Interstitial ordering on the honeycomb lattice, with V₁, V₂ and W

The infinite honeycomb lattice consists of the integer points (x, y) with x − y not divisible by 3, with metric R² = x² + xy + y². Each site has an occupation n = 0 or 1, and H = Σ V nᵢnⱼ + Σ W nᵢnⱼnₖ, counting each pair once, with couplings labelled by symmetry class. The particles model guest atoms in one gallery of prismatic sites, ignoring any lower symmetry of the host. W acts on every image of the right triangle (−1,0), (1,0), (0,1) (6 per site).

class | R² | example | pairs per site
1 | 1 | (1,0) to (0,1) | 3/2
2 | 3 | (2,0) to (0,1) | 3

Bound the least energy per site E₀ at each filling θ from 0 to 1, for (V₁, V₂, W) = (3, 1, −1), (5, 5, 1), (20, 3, −3), (6, 3, 1) and (6, 3, 2).

With spatial averages θ = ⟨n⟩, P = ⟨nᵢnⱼ⟩ and T = ⟨nᵢnⱼnₖ⟩, the energy per site is E = (3/2)V₁P₁ + 3V₂P₂ + 6WT. An inequality that holds in every state of a small cluster can be averaged over all the cluster's symmetry images. That makes it a linear constraint on these moments in any configuration, periodic or not. Below, a, b, c, … are the values on a cluster's sites, in order, and brackets give the classes of their pairs. Coexisting domains of two structures attain the chord between their points (θ, E). Kanamori's method proves a chord to be E₀ by writing E minus the chord as a sum of nonnegative terms.

For (3, 1, −1), E = (9/2)P₁ + 3P₂ − 6T. A search of periodic cells suggests these structures, with moments (θ, P₁, P₂, T):
I: the empty lattice; (0, 0, 0, 0); E = 0
II: particles only at (0,1), (2,1), with periods (2,2), (−2,4) (8-site 2×2 cell); (1/4, 0, 0, 0); E = 0
III: particles only where x + y ≡ 0 mod 2 (4-site cell); (1/2, 1/6, 1/6, 1/6); E = 1/4
IV: vacancies only at (0,1), (2,1), with periods (2,2), (−2,4) (8-site 2×2 cell); (3/4, 1/2, 1/2, 1/2); E = 3/4
V: the full lattice; (1, 1, 1, 1); E = 3/2

On the right triangle a (−1,0), b (1,0), c (0,1) [ac in class 2; abc in T], L₁ = ⟨ac(1−b)⟩ = P₂ − T ≥ 0.
On the right triangle a (−1,0), b (1,0), c (0,1) [bc in class 1; abc in T], L₂ = ⟨bc(1−a)⟩ = P₁ − T ≥ 0.
Chord I–II is exact, as E = 3L₁ + 3L₂ + (3/2)P₁ ≥ 0.
On the centred triangle a (1,−1), b (1,0), c (2,0), d (0,1) [ab, bc, bd in class 1; ac, ad, cd in 2], the integer N = a+b+c+d has ⟨N⟩ = 4θ and ⟨N²⟩ = 4θ + 6P₁ + 6P₂, so (N−1)(N−2) ≥ 0 gives L₃ = 1 − 4θ + 3P₁ + 3P₂ ≥ 0.
Chord II–III is exact, as E − (θ − 1/4) = (9/4)L₁ + (15/4)L₂ + (1/4)L₃ ≥ 0.
On the sites of L₃, N = a+b+c+d has ⟨N⟩ = 4θ and ⟨N²⟩ = 4θ + 6P₁ + 6P₂, so (N−2)(N−3) ≥ 0 gives L₄ = 3 − 8θ + 3P₁ + 3P₂ ≥ 0.
Chord III–IV is exact, as E − (2θ − 3/4) = (9/4)L₁ + (15/4)L₂ + (1/4)L₄ ≥ 0.
On (2,0), (0,1) [in class 2], L₅ = ⟨(1−a)(1−b)⟩ = 1 − 2θ + P₂ ≥ 0.
Chord IV–V is exact, as E − (3θ − 3/2) = (3/2)L₁ + (9/2)L₂ + (3/2)L₅ ≥ 0.

So at chemical potential μ the ground state has θ = 1/4 for 0 < μ < 1, θ = 1/2 for 1 < μ < 2 and θ = 3/4 for 2 < μ < 3. A linear program at fixed θ also bounds E₀, starting from the range that the one-site moment leaves each term alone (Fréchet's inequalities). The table gives its bound at the θ of II, III and IV as larger clusters are admitted, and the worst gap there, relative to the 15/16 by which IV beats a random arrangement with the same θ, which has E = 27/16.

θ | 1/4 | 1/2 | 3/4 | gap
each term alone (Fréchet) | −3/2 | −3 | −3/4 | 347%
plus L on ≤ 3 sites | 0 | 0 | 3/4 | 27%
plus L on ≤ 4 sites | 0 | 1/4 | 3/4 | 0

For (5, 5, 1), E = (15/2)P₁ + 15P₂ + 6T. The candidates are:
I: θ = 0, E = 0
II: θ = 1/4, E = 0
VI: particles only where x ≡ 0 mod 3 (6-site √3×√3 cell); (1/3, 1/9, 0, 0); E = 5/6
VII: particles only where 4x − y ≡ 1, 2, 4, 11 mod 12 (8-site cell); (1/2, 1/6, 1/6, 1/12); E = 17/4
VIII: vacancies only where x ≡ 0 mod 3 (6-site √3×√3 cell); (2/3, 4/9, 1/3, 2/9); E = 29/3
IX: vacancies only where 4x − y ≡ 1, 11 mod 12 (8-site cell); (3/4, 1/2, 1/2, 5/12); E = 55/4
X: vacancies only at (0,1), with periods (3,0), (0,3) (6-site √3×√3 cell); (5/6, 2/3, 2/3, 1/2); E = 18
V: θ = 1, E = 57/2

Chord I–II is exact, as E = (15/2)P₁ + 15P₂ + 6T ≥ 0.
Chord II–VI is exact, as E − (10θ − 5/2) = (5/2)L₃ + (15/2)P₂ + 6T ≥ 0.
On (2,0), (0,1), (1,2) [all pairs in class 2], (a+b+c−1)(a+b+c−2) ≥ 0 gives L₆ = 1 − 3θ + 3P₂ ≥ 0.
On a (1,−1), b (−1,0), c (1,0), d (2,0), e (−1,1), f (0,1), g (0,2), k (1,2), add these lines, whose means follow the arrows:
  −(a + b + c + d + e + g + k) − 3f → −10θ
  cf + ef + fg → 3P₁
  ab + af + bf + df + dk + eg + fk → 7P₂
  ace + bce + cdg + cgk → 4T
Over 2⁸ states the least sum is −3, so L₇ = 3 − 10θ + 3P₁ + 7P₂ + 4T ≥ 0.
Chord VI–VII is exact, as E − ((41/2)θ − 6) = L₃ + (1/2)L₆ + (3/2)L₇ ≥ 0.
On the regular hexagon a (1,0), b (2,0), c (0,1), d (2,1), e (0,2), f (1,2), add:
  −7(a + b + c + d + e + f) → −42θ
  2(ab + ac + bd + ce + df + ef) → 12P₁
  2(ad + ae + bc + bf + cf + de) → 12P₂
  abe + abf + acd + acf + adf + aef + bcd + bce + bde + bef + cde + cdf → 12T
Over 2⁶ states the least sum is −16, so L₈ = 8 − 21θ + 6P₁ + 6P₂ + 6T ≥ 0.
Chord VII–VIII is exact, as E − ((65/2)θ − 12) = (1/2)L₄ + (5/2)L₆ + L₈ ≥ 0.
On the sites of L₈, add:
  −10(a + b + c + d + e + f) → −60θ
  2(ab + ac + bd + ce + df + ef) → 12P₁
  2(ad + ae + bc + bf + cf + de) → 12P₂
  abe + abf + acd + acf + adf + aef + bcd + bce + bde + bef + cde + cdf → 12T
Over 2⁶ states the least sum is −28, so L₉ = 7 − 15θ + 3P₁ + 3P₂ + 3T ≥ 0.
Chord VIII–IX is exact, as E − (49θ − 23) = (1/2)L₄ + (15/2)L₅ + 2L₉ ≥ 0.
On (1,0), (0,1) [in class 1], L₁₀ = ⟨(1−a)(1−b)⟩ = 1 − 2θ + P₁ ≥ 0.
Chord IX–X is exact, as E − (51θ − 49/2) = 9L₅ + 2L₉ + (3/2)L₁₀ ≥ 0.
On (−1,0), (1,0), (0,1) [bc in 1; ac in 2; abc in T], L₁₁ = ⟨c(1−a)(1−b)⟩ = θ − P₁ − P₂ + T ≥ 0.
Chord X–V is exact, as E − (63θ − 69/2) = 21L₅ + (27/2)L₁₀ + 6L₁₁ ≥ 0.
So θ = 1/4 for 0 < μ < 10, θ = 1/3 for 10 < μ < 41/2, θ = 1/2 for 41/2 < μ < 65/2, θ = 2/3 for 65/2 < μ < 49, θ = 3/4 for 49 < μ < 51 and θ = 5/6 for 51 < μ < 63. At θ = 1/2 the linear program's bound, with Fréchet's inequalities always kept, drops from 17/4 to 67/16 without L₆. No other single L matters there.

For (20, 3, −3), E = 30P₁ + 9P₂ − 18T. The candidates are:
I: θ = 0, E = 0
II: θ = 1/4, E = 0
XI: particles only where 2x − 5y ≡ 1, 2, 5, 13, 16, 17 mod 24 (16-site cell); (3/8, 0, 1/6, 0); E = 3/2
III: θ = 1/2, E = 7/2
XII: vacancies only at (0,−1), (5,0), (0,1), (2,1), (1,3), (1,5), with periods (3,3), (−3,6) (18-site 3×3 cell); (2/3, 1/3, 4/9, 1/3); E = 8
IV: θ = 3/4, E = 21/2
V: θ = 1, E = 21

Chord I–II is exact, as E = 9L₁ + 9L₂ + 21P₁ ≥ 0.
Chord II–XI is exact, as E − (12θ − 3) = 18L₂ + 3L₃ + 3P₁ ≥ 0.
On a (2,−2), b (0,−1), c (1,−1), d (3,−1), e (1,0), f (2,0), g (−1,1), k (0,1), l (2,1), m (0,2), add:
  −2(a + b + d + g + l + m) − 6(c + f + k) − 10e → −40θ
  6(ce + ef + ek) + 3(ac + bc + df + fl + gk + km) → 36P₁
  2(ab + ae + be + cf + ck + de + dl + eg + el + em + fk + gm) − 2(ad + bg + lm) → 18P₂
  acd + adf + bcg + bgk + flm + klm − (acf + aef + bck + bek + cde + cdf + ceg + cgk + efm + ekl + fkl + fkm) → −6T
Over 2¹⁰ states the least sum is −12, so L₁₂ = 6 − 20θ + 18P₁ + 9P₂ − 3T ≥ 0.
Chord XI–III is exact, as E − (16θ − 9/2) = (33/2)L₂ + (3/2)L₃ + (1/2)L₁₂ ≥ 0.
On the sites of L₁₂, add:
  −3(a + b + d + g + l + m) − 4(c + f + k) − 8e → −38θ
  3(ac + bc + df + fl + gk + km) + 2(ce + ef + ek) → 24P₁
  2(ab + dl + gm) + ae + be + de + eg + el + em → 12P₂
  −(acd + adf + bcg + bgk + flm + klm) → −6T
Over 2¹⁰ states the least sum is −14, so L₁₃ = 7 − 19θ + 12P₁ + 6P₂ − 3T ≥ 0.
Chord III–XII is exact, as E − (27θ − 10) = 15L₂ + L₄ + L₁₃ ≥ 0.
Chord XII–IV is exact, as E − (30θ − 12) = 18L₂ + 3L₄ + 3L₁₀ ≥ 0.
Chord IV–V is exact, as E − (42θ − 21) = 9L₁ + 9L₂ + 21L₁₀ ≥ 0.
So θ = 1/4 for 0 < μ < 12, θ = 3/8 for 12 < μ < 16, θ = 1/2 for 16 < μ < 27, θ = 2/3 for 27 < μ < 30 and θ = 3/4 for 30 < μ < 42. At θ = 1/2 the linear program's bound drops from 7/2 to −2 without L₂. No other single L matters there.

For (6, 3, 1), E = 9P₁ + 9P₂ + 6T. The candidates are:
I: θ = 0, E = 0
II: θ = 1/4, E = 0
XI: θ = 3/8, E = 3/2
XIII: particles only at (0,−1), (2,0), (0,1), (3,1), (5,1), (0,2), (1,3), (1,5), with periods (3,3), (−3,6) (18-site 3×3 cell); (4/9, 2/27, 5/27, 1/27); E = 23/9
VII: θ = 1/2, E = 7/2
XIV: vacancies only where x − y ≡ 1, 5 mod 9 (6-site cell); (2/3, 1/3, 4/9, 2/9); E = 25/3
IX: θ = 3/4, E = 23/2
X: θ = 5/6, E = 15
V: θ = 1, E = 24

Chord I–II is exact, as E = 9P₁ + 9P₂ + 6T ≥ 0.
Chord II–XI is exact, as E − (12θ − 3) = 3L₃ + 6T ≥ 0.
On a (2,−2), b (3,−2), c (0,−1), d (1,−1), e (3,−1), f (−1,0), g (1,0), k (2,0), l (−1,1), m (0,1), o (2,1), p (0,2), r (1,2), add:
  −6(b + f + r) − 9(a + c + e + l + o + p) − 16(d + g + k + m) → −136θ
  6(ad + cd + ek + ko + lm + mp) + 4(dg + gk + gm) + 3(ab + be + cf + fl + or + pr) → 66P₁
  6(ac + eo + lp) + 4(dk + dm + km) + 3(ag + bd + bk + cg + df + eg + fm + gl + go + gp + kr + mr) → 66P₂
  3(abg + ade + adk + aek + agk + bdg + beg + bgk + cdl + cdm + cfg + cgm + clm + deg + dek + dfg + dgl + dlm + fgl + fgm + gkp + gkr + gmo + gmr + gor + gpr + kmo + kmp + kop + mop) → 90T
Over 2¹³ states the least sum is −40, so L₁₄ = 20 − 68θ + 33P₁ + 33P₂ + 45T ≥ 0.
Chord XI–XIII is exact, as E − ((76/5)θ − 21/5) = (23/15)L₃ + (2/15)L₁₄ ≥ 0.
On a (1,0), b (2,0), c (0,1), d (2,1), e (0,2), add:
  −(b + c + d + e) − 2a → −6θ
  ab + ac → 2P₁
  ad + ae → 2P₂
  bcd + bce + bde + cde → 4T
Over 2⁵ states the least sum is −2, so L₁₅ = 1 − 3θ + P₁ + P₂ + 2T ≥ 0.
Chord XIII–VII is exact, as E − (17θ − 5) = 2L₃ + 3L₁₅ ≥ 0.
Chord VII–XIV is exact, as E − (29θ − 11) = L₄ + L₈ ≥ 0.
Chord XIV–IX is exact, as E − (38θ − 17) = L₄ + 2L₉ ≥ 0.
Chord IX–X is exact, as E − (42θ − 20) = 3L₅ + 2L₉ + 3L₁₀ ≥ 0.
Chord X–V is exact, as E − (54θ − 30) = 15L₅ + 15L₁₀ + 6L₁₁ ≥ 0.
So θ = 1/4 for 0 < μ < 12, θ = 3/8 for 12 < μ < 76/5, θ = 4/9 for 76/5 < μ < 17, θ = 1/2 for 17 < μ < 29, θ = 2/3 for 29 < μ < 38, θ = 3/4 for 38 < μ < 42 and θ = 5/6 for 42 < μ < 54.

For (6, 3, 2), E = 9P₁ + 9P₂ + 12T. The candidates are:
I: θ = 0, E = 0
II: θ = 1/4, E = 0
XI: θ = 3/8, E = 3/2
XIII: θ = 4/9, E = 25/9
VII: θ = 1/2, E = 4
XV: vacancies only at (1,0), (0,2), with periods (3,0), (0,3) (6-site √3×√3 cell); (2/3, 1/3, 1/2, 1/6); E = 19/2
X: θ = 5/6, E = 18
V: θ = 1, E = 30

Chord I–II is exact, as E = 9P₁ + 9P₂ + 12T ≥ 0.
Chord II–XI is exact, as E − (12θ − 3) = 3L₃ + 12T ≥ 0.
Chord XI–XIII is exact, as E − ((92/5)θ − 27/5) = (1/15)L₃ + (4/15)L₁₄ ≥ 0.
Chord XIII–VII is exact, as E − (22θ − 7) = L₃ + 6L₁₅ ≥ 0.
On the sites of L₈, add:
  −4(a + b + c + d + e + f) → −24θ
  ab + ac + bd + ce + df + ef → 6P₁
  ad + ae + bc + bf + cf + de → 6P₂
  abe + abf + acd + acf + adf + aef + bcd + bce + bde + bef + cde + cdf → 12T
Over 2⁶ states the least sum is −9, so L₁₆ = 3 − 8θ + 2P₁ + 2P₂ + 4T ≥ 0.
Chord VII–XV is exact, as E − (33θ − 25/2) = L₈ + (3/2)L₁₆ ≥ 0.
Chord XV–X is exact, as E − (51θ − 49/2) = (7/2)L₉ + (3/2)L₁₁ ≥ 0.
Chord X–V is exact, as E − (72θ − 42) = 21L₅ + 21L₁₀ + 12L₁₁ ≥ 0.
So θ = 1/4 for 0 < μ < 12, θ = 3/8 for 12 < μ < 92/5, θ = 4/9 for 92/5 < μ < 22, θ = 1/2 for 22 < μ < 33, θ = 2/3 for 33 < μ < 51 and θ = 5/6 for 51 < μ < 72.

The searches whose results were kept took 1 s.